Casimir inequalities for a spin-½ Heisenberg strip with two sites, one triangle and one square per cell

Each cell n ∈ ℤ has spins aₙ and bₙ of length ½ (ħ = 1), and

H = Σₙ [3 aₙ·bₙ + 4 (aₙ·bₙ₊₁ + bₙ·aₙ₊₁) + 2 aₙ·aₙ₊₂].

Bound the ground-state energy per cell, e, in exact rationals by adding angular momenta.

Bounds and percentage ranges are rounded outwards (lower ends down, upper ends up). The gap and percentages come from the printed bounds.

Averaged over n, let x = ⟨aₙ·bₙ⟩, y = ⟨aₙ·bₙ₊₁ + bₙ·aₙ₊₁⟩/2 and z = ⟨aₙ·aₙ₊₂⟩, so that e = 3x + 8y + 2z. A block here is two groups of spins, with one coupling inside each and one between them. The pairs in a group of total length A add up to [A(A + 1) − Σs(s + 1)]/2, and groups of lengths A ≥ B have a scalar product in [−B(A + 1), AB]. A block's lowest level, averaged over its images under the lattice's symmetries, is a linear inequality on the means, and a linear program combines these.

Single bonds give x ≥ −3/4, y ≥ −3/4 and z ≥ −3/4, so e ≥ −9/4 − 6 − 3/2 = −39/4 = −9.75.

Blocks of three spins:
- b₁·(a₁ + a₂) ≥ −½×(1 + 1), so x + y ≥ −1 (the last optimum had −3/2).
- b₂·(a₁ + a₃) ≥ −½×(1 + 1), so y ≥ −1/2 (was −3/4).
- (a₁ + b₂ + a₃)² ≥ 3/4 (spin ½ or more) puts its three pairs' sum at or above (3/4 − 3×3/4)/2, so 2y + z ≥ −3/4 (was −9/4).
Then e = 3(x + y) + y + 2(2y + z) ≥ −3 − 1/2 − 3/2 = −5. An optimal point is x = −1/2, y = −1/2, z = 1/4.

Blocks of four spins:
- b₂·(a₁ + a₂ + a₃) ≥ −½×(3/2 + 1), so x + 2y ≥ −5/4 (was −3/2).
Then e = 2(x + y) + (x + 2y) + 2(2y + z) ≥ −2 − 5/4 − 3/2 = −19/4 = −4.75. An optimal point is x = −3/4, y = −1/4, z = −1/4. Such blocks of five or six gain nothing in x, y and z alone.

Bring in the uncoupled p = ⟨aₙ·aₙ₊₁⟩, which must cancel in the end:
- With a₁ + a₂ + a₃ of length ½ or 3/2, 3 b₂·(a₁ + a₂ + a₃) + a₁·a₂ + a₁·a₃ + a₂·a₃ is at least −9/4 − 3/4 = −3 or −15/4 + 3/4 = −3, so 3x + 6y + z + 2p ≥ −3.
- With a₁ + a₃ of length 0 or 1, −2 a₂·(a₁ + a₃) + a₁·a₃ is at least 0 − 3/4 = −3/4 or −1 + 1/4 = −3/4, so z − 4p ≥ −3/4.
Then e = (x + 2y) + (2/3)(3x + 6y + z + 2p) + (2y + z) + (1/3)(z − 4p) ≥ −5/4 − 2 − 3/4 − 1/4 = −17/4 = −4.25. An optimal point is x = −1/4, y = −1/2, z = 1/4, p = 1/4.

All two-group blocks of up to six among nine consecutive spins (ordered a₁, b₁, a₂, …), with 13 unknowns, stay at −17/4. The uncoupled p was picked with hindsight, by trying subsets of the means in this program's certificate.

From above, take products of blocks in which two groups at full length are coupled to their least total spin. The projection theorem gives the moments, and a bond between blocks has their product. Periods of 1, 2, 3 and 4 cells were searched.
- Single spins, repeated every cell: point a₁ up and b₁ down. Then x = −1/4, y = −1/4 and z = 1/4, so e ≤ −9/4 = −2.25.
- Pairs, repeated every cell: couple b₁ with a₂ to a singlet, so that ⟨b₁·a₂⟩ = −3/4. Then x = 0, y = (−3/4 + 0)/2 = −3/8 and z = 0, so e ≤ −3.
- Up to four spins, repeated every two cells: couple a₁ + a₂ (spin 1) with b₁ + b₂ (spin 1) to a singlet, so that, for example, ⟨a₁·b₁⟩ = −1/2. Then x = −1/2, y = (−2×1/2 + 2×0)/4 = −1/4 and z = 0, so e ≤ −7/2 = −3.5.

Numerically, weighted clusters of 13 spins certify e ≥ −3.942 (4 s for the best cluster tried), and a matrix-product state of bond dimension 32 certifies e ≤ −3.928 (0.5 s). The gap between the rational bounds −17/4 and −7/2 is 0.750, about 19% of |e| ≈ 3.928. By the numerical bounds, the rational lower bound's own error is 41 to 43% of that gap.

The matrix-product state has x = −0.425, y = −0.359, z = 0.109 and p = 0.196 (uncertified). Its excess over −17/4 is the sum of each inequality's slack times its multiplier:

inequality | slack | multiplier | product
x + 2y ≥ −5/4 | 0.107 | 1 | 0.107
3x + 6y + z + 2p ≥ −3 | 0.072 | 2/3 | 0.048
2y + z ≥ −3/4 | 0.141 | 1 | 0.141
z − 4p ≥ −3/4 | 0.075 | 1/3 | 0.025

These products, from the rounded means, add up to 0.321.

With coupling J on the z bonds, e = 3x + 8y + Jz. Keep to coupled pairs. Other blocks then matter too:
- a₁·(b₁ + a₃) ≥ −½×(1 + 1), so x + z ≥ −1.
- a₃·(a₁ + b₃ + a₅) ≥ −½×(3/2 + 1), so x + 2z ≥ −5/4.
- a₃·(a₁ + a₅) ≥ −½×(1 + 1), so z ≥ −1/2.

J | optimal x, y, z | e ≥
0 to 1 | −1/4, −1/2, 1/4 | −19/4 + (1/4)J
1 to 10 | −3/4, −1/4, −1/4 | −17/4 − (1/4)J
10 to 16 | −1/4, −1/8, −1/2 | −7/4 − (1/2)J